Testing a 2-RDM bound against second-order perturbation theory: 8 electrons in 6 orbitals of thionitrous acid with its H–S–N–O dihedral at 150°

Thionitrous acid (HNOS, SMILES SN=O), turned about its S–N bond so that the dihedral H–S–N–O is 150° (from 180°). Bond lengths in Å: S–N 1.68; N–O 1.20. We keep 8 electrons in 6 localized RHF/6-31G* orbitals, and freeze the other 24. Filled in the mean field: 1 = σ(S–N), 2 = sp(N), 3 = π(N–O), 4 = p(S). Empty: 5 = π*(N–O), 6 = σ*(S–N).

H = Σ h_pq E_pq + ½ Σ (pq|rs)(E_pq E_rs − δ_qr E_ps), where E_pq = a_p†a_q + b_p†b_q, and a and b annihilate up and down electrons. Our bounds are for this finite model, defined by these rounded integrals, with h_pq = h_qp, (pq|rs) = (qp|rs) = (rs|pq) and all others zero. Repulsion integrals under 8 were replaced by their mean field. All energies are in millihartree.
h11 = −4163, h22 = −3900, h33 = −3332, h44 = −2695, h55 = −3268, h66 = −3058, h12 = −246, h13 = 4, h14 = −3, h16 = 481, h23 = −1, h24 = 28, h26 = 56, h34 = −163, h35 = −486, h45 = −209
(11|11) = 715, (11|22) = 506, (11|33) = 402, (11|44) = 399, (11|55) = 470, (11|66) = 566, (22|22) = 802, (22|33) = 447, (22|44) = 277, (22|55) = 543, (22|66) = 460, (33|33) = 589, (33|44) = 244, (33|55) = 554, (33|66) = 364, (44|44) = 455, (44|55) = 276, (44|66) = 386, (55|55) = 585, (55|66) = 424, (66|66) = 509
(12|12) = 27, (13|13) = 15, (14|14) = 23, (15|15) = 23, (16|16) = 143, (23|23) = 27, (25|25) = 60, (26|26) = 33, (34|34) = 9, (35|35) = 175, (36|36) = 8, (45|45) = 27, (46|46) = 21, (56|56) = 19
(11|12) = 36, (11|16) = −96, (11|26) = −38, (11|34) = 33, (11|35) = 114, (11|45) = 25, (22|12) = 23, (22|16) = −155, (22|26) = 23, (22|34) = 33, (22|35) = 150, (22|45) = 61, (33|16) = −99, (33|26) = 17, (33|34) = −9, (33|35) = −58, (33|45) = 69, (44|16) = 54, (44|26) = −27, (44|35) = 37, (44|45) = −42, (55|12) = 15, (55|16) = −127, (55|34) = 8, (55|35) = 24, (55|45) = 68, (66|12) = 18, (66|16) = −63, (66|26) = −24, (66|34) = 21, (66|35) = 89, (66|45) = 10
(12|16) = −17, (12|26) = −23, (12|35) = 15, (13|14) = 11, (13|15) = 18, (13|23) = 9, (13|25) = 14, (13|36) = −9, (13|56) = −15, (14|15) = 10, (14|25) = 12, (14|46) = 17, (14|56) = −11, (15|23) = 13, (15|25) = 20, (15|36) = −12, (15|56) = −19, (16|34) = −12, (16|35) = −51, (16|45) = −42, (23|24) = 8, (23|25) = 39, (23|56) = −8, (24|25) = 12, (25|56) = −14, (34|35) = 36, (36|56) = 10

To see why a bound on the energy E of the lowest singlet is loose, we weaken the correlation. Let F = Σ ε_p n_p, where ε is the diagonal of the Fock matrix, and replace H by F + λ(H − F). Does the bound get the energy right to second order in λ, and which conditions make it do so? The variational 2-RDM (two-electron reduced density matrix) lower bound, or bootstrap, is a semidefinite program. Its unknowns are the one- and two-body moments (expectation values), and it minimizes ⟨H⟩ under conditions that the true state meets. The moments that it finds, the minimizer, need not be those of any state. They can be taken real, and averaged over spin rotations. We start with the sum rules ⟨N⟩ = 8, ⟨E_pq N⟩ = 8⟨E_pq⟩ and ⟨S²⟩ = 0, and with ⟨O†O⟩ ≥ 0 for every O that removes two electrons (the P condition), adds two (Q) or moves one (G). At each step we try further conditions, shortlist them by their results, and from that list keep the cheapest that gains at least nine tenths as much as the best, as λ → 0 when we aim at weak coupling and otherwise at λ = 1. But if we aim at weak coupling and some get the second order right, we keep the cheapest of those.

For orbital 1, say, n1 = E11, m1 = 2 − n1, S1 is its spin, and z1, s1 and d1 project on zero, single and double occupation. A configuration lists the number of electrons in each orbital. The upper bound comes from a trial state, here the lowest singlet eigenvector, at −16785.422. Its main configurations, with their weights rounded down, are 222200 93.6%, 220220 4.1%, 022202 0.68%, 122111 0.39%, 121211 0.28%, 202220 0.21%. Numbers are computed in floating point unless they are called proved. Proved bounds are rounded outwards. Unproved energies and gains can be off by 1 in their last digit, as we round them so that they add up. Working uses the printed numbers, an expectation value given without working uses the unrounded moments, and a 0 may be a small number rounded.

The ε_p = h_pp + Σ_i [2(pp|ii) − (pi|pi)], summed over filled i, are −899, −692, −608, −432, 133 and 289. The mean-field determinant has ⟨H⟩ = −16721.
Second-order perturbation theory lowers the energy by λ² times the sum over excitations of a squared matrix element divided by the rise in F. That is 175²/1482 ≈ 20.66 for 33→55, 143²/2376 ≈ 8.61 for 11→66, 4(12² − (−12)·(−51) + 51²)/1929 ≈ 4.42 for 13→56, 4·42²/1753 ≈ 4.03 for 14→56, 60²/1650 ≈ 2.18 for 22→55, 27²/1130 ≈ 0.65 for 44→55, 33²/1962 ≈ 0.56 for 22→66, 2·20²/1857 ≈ 0.43 for 12→55 and 0.60 for the rest, which add up to 42.14.

At λ = 1, ½ and ¼, the lowest singlet's energy less the determinant's, divided by λ², is −64.422, −50.289 and −45.745. The gaps that P, Q and G leave, divided by λ², are 2.972, 1.259 and 0.971. Their limit as λ → 0 comes from another semidefinite program, for the first- and second-order changes in the moments, and is 0.845. It isn't zero, so P, Q and G get even the second-order energy wrong.

Step 1. We aim at weak coupling, and look at λ = ¼, with the lowest eigenvector there as the trial state. We show a few of the moments, rounded, in units of 10⁻⁵. We mostly pick ones that differ a lot from the trial state's, or that a test below depends on.
moment | meaning | trial state | minimizer
m1 | holes in σ(S–N) | 86 | 88
z1 | σ(S–N) empty | 27 | 31
m3n6 | holes in π(N–O) times electrons in σ*(S–N) | 16 | 34
n5n6 | electrons in π*(N–O) times electrons in σ*(S–N) | 31 | 60
S1·S5 | spin correlation of σ(S–N) and π*(N–O) | 3 | 4
E51² | a pair from σ(S–N) to π*(N–O) | −546 | −938
E61² | a pair from σ(S–N) to σ*(S–N) | −3222 | −3403
Against the trial state, the minimizer changes the terms of H that move no electrons by +0.066. Among the others, it saves most on moving a pair from σ(S–N) to σ*(S–N) (−0.065), then a pair from σ(S–N) to π*(N–O) (−0.023), then a pair from π(N–O) to π*(N–O) (−0.021).
With K = n5 + n6 electrons excited, ⟨K(K − 1)⟩/⟨K⟩ would be 1 for double excitations alone. It is 1.00 in the trial state and 1.18 in the minimizer, whose excitations come in larger bunches.

To leading order, a double excitation's probability is the square of its amplitude, the moment that moves two electrons from given filled to given empty spin orbitals. So the sum of those squares, divided by half the number of excited electrons, should be at most 1 to that order. It is 0.998 in the trial state and 1.023 in the minimizer, which gets more amplitude than it pays for in excited electrons.

To find the numbered tests, we scan thousands of simple inequalities at the minimizer, and pick a few that it breaks, favouring short ones with a large estimated gain.

(1) W = 5 S1·S6 − 3 S1·S5 vanishes unless σ(S–N) has an unpaired electron. If only orbital 6 has one too, W ≥ −15/4, and if only 5 has, W ≥ −¾. If both have, W is ½ in the quartet and −4 or 3 in the doublets. So W ≥ −4 s1.
⟨4 s1 + 5 S1·S6 − 3 S1·S5⟩ = −9, which is impossible. The trial state gives 10.2. Mixing in 9/19.2 ≈ 47% of the trial state would repair it, so alone it can close at most that much of the gap.

(2) An odd number of electrons in σ*(S–N) leaves a net spin. With Y = n6 − 1 and T = 2 S1 + S6, Y + 2Tz is odd, so its square is at least 1, and averaging over rotations gives 3Y² + 4T² ≥ 3.
⟨Y²⟩ = ⟨1 − n6 + 2 d6⟩ = 100000 − 96 + 2(34) = 99972
⟨T²⟩ = ⟨3 s1 + ¾ s6 + 4 S1·S6⟩ = 3(25) + ¾(27) + 4(−19) = 19.25
⟨3Y² + 4T² − 3⟩ = 3(99972) + 4(19.25) − 300000 = −7, which is impossible. The trial state gives 34. So alone it can close at most 7/41 ≈ 17% of the gap.

Erdahl's T1 condition is ⟨O†O + OO†⟩ ≥ 0 for any sum O of products of three annihilators. The three-body terms cancel. T2 is like T1, but for products of a creator followed by two annihilators. T2′ extends T2 by letting each of its two squares add its own single annihilators, on any of the same orbitals, to O. Braces limit O to some orbitals. Three sets in braces give the orbitals for each of O's three factors. Doublet or quartet limits O to that spin.
A condition's cost is its number of Lagrange multipliers: one for an equation or inequality, and r(r + 1)/2 for each spin block with r rows, which makes 2034 for P, Q and G.
Several candidates are chosen in advance, with each factor on all the filled or all the empty orbitals. They include two blocks of T2′ that we already expect, together, to get the second order right. To search for good orbitals for another condition, we estimate the gains of many choices at the λ that we look at, solve with up to three of the most promising, and list the best at that λ. Other candidates may just take the orbitals of a numbered test. In all we solve with 20 conditions, and list 13.
condition | cost | gap/λ² at 1 | at ½ | at ¼ | as λ → 0
(1) alone | 1 | 2.972 | 1.258 | 0.955 | 0.826
(2) alone | 1 | 2.972 | 1.259 | 0.968 | 0.842
T2 on {1,2,3,4}†{5,6}{5,6} | 146 | 2.972 | 1.259 | 0.971 | 0.845
quartet T1 | 210 | 2.972 | 1.259 | 0.971 | 0.845
quartet T2 on {1,3,5,6} | 300 | 2.389 | 0.773 | 0.567 | 0.517
T2′ on {1,2,3,4}†{5,6}{5,6} | 416 | 2.186 | 0.656 | 0.295 | 0.124
T1 on {1,2,3,4}{1,2,3,4}{5,6} | 606 | 2.881 | 1.185 | 0.915 | 0.799
T2 on {5,6}†{1,2,3,4}{5,6} | 664 | 2.681 | 0.959 | 0.621 | 0.508
T1 on {1,3,4,5,6} | 875 | 2.787 | 1.089 | 0.806 | 0.681
T1 on {1,5}{1,3,6}{2,3,4,5,6} | 925 | 2.732 | 1.041 | 0.778 | 0.670
T2′ on {1,3,5,6}†{1,3}{5,6} | 956 | 2.561 | 0.899 | 0.683 | 0.618
T2′ on {5,6}†{1,2,3,4}{1,2,3,4} | 1068 | 2.887 | 1.001 | 0.577 | 0.322
T2′ on {1,2,3,4}†{5,6}{5,6} plus T2′ on {5,6}†{1,2,3,4}{1,2,3,4} | 1484 | 2.182 | 0.640 | 0.263 | 0.000
The cheapest that gets the second order right, to these digits, is T2′ on {1,2,3,4}†{5,6}{5,6} plus T2′ on {5,6}†{1,2,3,4}{1,2,3,4}. We keep T2′ on {1,2,3,4}†{5,6}{5,6} plus T2′ on {5,6}†{1,2,3,4}{1,2,3,4}.

Step 2. We aim at full strength, and look at λ = 1. The unit is now 10⁻⁴.
moment | meaning | trial state | minimizer
m2m4 | holes in sp(N) times holes in p(S) | 3 | 38
m2n6 | holes in sp(N) times electrons in σ*(S–N) | 38 | 94
m3n5 | holes in π(N–O) times electrons in π*(N–O) | 1749 | 1815
n5n6 | electrons in π*(N–O) times electrons in σ*(S–N) | 100 | 229
E51E63 | electrons from σ(S–N) to π*(N–O) and from π(N–O) to σ*(S–N) | 77 | 218
Against the trial state, the minimizer changes the terms of H that move no electrons by +4.19. Among the others, it saves most on moving two electrons from σ(S–N) and π(N–O) to π*(N–O) and σ*(S–N) (−1.14), then an electron from σ(S–N) to σ*(S–N) (−0.93), then a pair from σ(S–N) to σ*(S–N) (−0.86).
⟨K(K − 1)⟩/⟨K⟩ is 1.21, against 1.03 in the trial state.

(3) An orbital that is empty or doubly occupied acts as a spin ½ (Anderson's pseudospin), which adding a pair flips. W = ¼[(n2 − 1)(n4 − 1) + (E24² + E42²)] is a product of the pseudospins of sp(N) and p(S). It is ¼ or −¾ if neither is singly occupied, and otherwise 0. So W ≤ ¼(1 − s4).
⟨¼(1 − s4) − W⟩ = ⟨¼ m2 + ½ z4 − ¼ m2m4 − ½ E42²⟩ = ¼(81) + ½(19) − ¼(38) − ½(49) = −4.25, which is impossible. The trial state gives 5.2. So alone it can close at most 4.25/9.45 ≈ 45% of the gap.

(4) An odd number of electrons in π(N–O) and π*(N–O) leaves a net spin. With Y = m3 − n5 + 1 and T = S3 + 2 S4 + S5, Y + 2Tz is odd, so 3Y² + 4T² ≥ 3.
⟨Y²⟩ = ⟨1 + 3 m3 − n5 + 2 z3 + 2 d5 − 2 m3n5⟩ = 10000 + 3(921) − 1063 + 2(435) + 2(480) − 2(1815) = 9900
⟨T²⟩ = ⟨¾ s3 + 3 s4 + ¾ s5 + 4 S3·S4 + 2 S3·S5 + 4 S4·S5⟩ = ¾(52) + 3(67) + ¾(104) + 4(−11) + 2(−19) + 4(−45) = 56
⟨3Y² + 4T² − 3⟩ = 3(9900) + 4(56) − 30000 = −76, which is impossible. The trial state gives 76. So alone it can close at most 76/152 ≈ 50% of the gap.

We solve with 11 conditions, and list 6.
condition | cost | gap/λ² at 1 | at ½ | at ¼ | as λ → 0
(3) alone | 1 | 2.160 | 0.631 | 0.261 | 0.000
(4) alone | 1 | 2.167 | 0.634 | 0.260 | 0.000
T1 on {1,2,3,4}{5,6}{5,6} | 146 | 2.182 | 0.639 | 0.263 | 0.000
T2 on {2,4,5} | 423 | 2.138 | 0.593 | 0.242 | 0.000
quartet T2 on {1,2,3,5,6} | 1275 | 1.347 | 0.316 | 0.118 | 0.000
T2′ on {1,3,5,6}†{1,6}{1,2,5,6} | 1921 | 1.757 | 0.511 | 0.217 | 0.000
We keep quartet T2 on {1,2,3,5,6}.

Step 3. We aim at full strength, and look at λ = 1.
moment | meaning | trial state | minimizer
m4 | holes in p(S) | 77 | 102
n6 | electrons in σ*(S–N) | 253 | 288
n5n6 | electrons in π*(N–O) times electrons in σ*(S–N) | 100 | 167
E61 | an electron from σ(S–N) to σ*(S–N) | 226 | 232
E61E53 | electrons from σ(S–N) to σ*(S–N) and from π(N–O) to π*(N–O) | 862 | 920
Against the trial state, the minimizer changes the terms of H that move no electrons by +3.04. Among the others, it saves most on moving two electrons from σ(S–N) and π(N–O) to π*(N–O) and σ*(S–N) (−0.68), then an electron from σ(S–N) to σ*(S–N) (−0.67), then a pair from sp(N) to σ*(S–N) (−0.51).

We can ask that a few orbitals have a positive reduced density matrix, with only the electron numbers and spins that the other orbitals can complete. Its higher moments are new unknowns, shared with any other condition on those orbitals.
condition | cost | gap/λ² at 1 | at ½ | at ¼ | as λ → 0
T2 on {5,6}†{1,2,3,4}{5,6} | 664 | 1.344 | 0.315 | 0.118 | 0.000
density matrices of {1,2,4,6} and {2,3,4,5} | 1014 | 0.942 | 0.155 | 0.040 | 0.000
T2 on {1,2,3,4}†{1,2,3,4}{5,6} | 2608 | 1.339 | 0.287 | 0.092 | 0.000
all of T1 | 2695 | 1.061 | 0.198 | 0.053 | 0.000
We keep the density matrices of {1,2,4,6} and {2,3,4,5}.

Step 4. We aim at full strength, and look at λ = 1.
moment | meaning | trial state | minimizer
m4 | holes in p(S) | 77 | 96
n6 | electrons in σ*(S–N) | 253 | 278
n5n6 | electrons in π*(N–O) times electrons in σ*(S–N) | 100 | 144
E61² | a pair from σ(S–N) to σ*(S–N) | −1692 | −1730
E61E53 | electrons from σ(S–N) to σ*(S–N) and from π(N–O) to π*(N–O) | 862 | 921
Against the trial state, the minimizer changes the terms of H that move no electrons by +2.50. Among the others, it saves most on moving two electrons from σ(S–N) and π(N–O) to π*(N–O) and σ*(S–N) (−0.56), then a pair from σ(S–N) to σ*(S–N) (−0.54), then an electron from σ(S–N) to σ*(S–N) (−0.51).

We solve with 8 conditions, and list 5.
condition | cost | gap/λ² at 1 | at ½ | at ¼ | as λ → 0
T1 on {1,2,3,4}{5,6}{5,6} | 146 | 0.942 | 0.155 | 0.040 | 0.000
density matrices of {1,2,3}, {1,2,5}, {1,3,4} and {1,3,5} | 364 | 0.931 | 0.143 | 0.032 | 0.000
T1 on {1,2,3,4}{1,2,3,4}{5,6} | 606 | 0.942 | 0.155 | 0.040 | 0.000
T2′ on {1,3,5,6} | 2928 | 0.930 | 0.150 | 0.037 | 0.000
T2 on {1,2,3,4,6}†{3,5,6}{1,3,4,5} | 6085 | 0.737 | 0.110 | 0.025 | 0.000
We keep T2 on {1,2,3,4,6}†{3,5,6}{1,3,4,5}.

At λ = 1 the gap is now 0.737, and the error in the second-order energy has gone from 0.845 to 0.000. Leaving out each addition in turn would lose 0.016, 0.148, 0.323 and 0.205 at λ = 1. For comparison, P, Q and G would leave 2.144 with all of T1 at a cost of 2695, or 0.084 with all of T2′ at a cost of 30201.

For the conditions that we kept, the Lagrange multipliers write H as a constant plus terms with nonnegative expectation values (a sum-of-squares certificate, too long to print). Rounding them and the trial state, checking in exact arithmetic and rounding the result outwards proves −16786.159 ≤ E ≤ −16785.421.
Evaluating the certificate in the trial state shows where the remaining gap is, rounded so as to add up: 0.021 in P, 0.127 in Q, 0.316 in G, 0.033 in T2′ on {1,2,3,4}†{5,6}{5,6} plus T2′ on {5,6}†{1,2,3,4}{1,2,3,4}, 0.070 in quartet T2 on {1,2,3,5,6}, 0.094 in the density matrices of {1,2,4,6} and {2,3,4,5} and 0.076 in T2 on {1,2,3,4,6}†{3,5,6}{1,3,4,5}.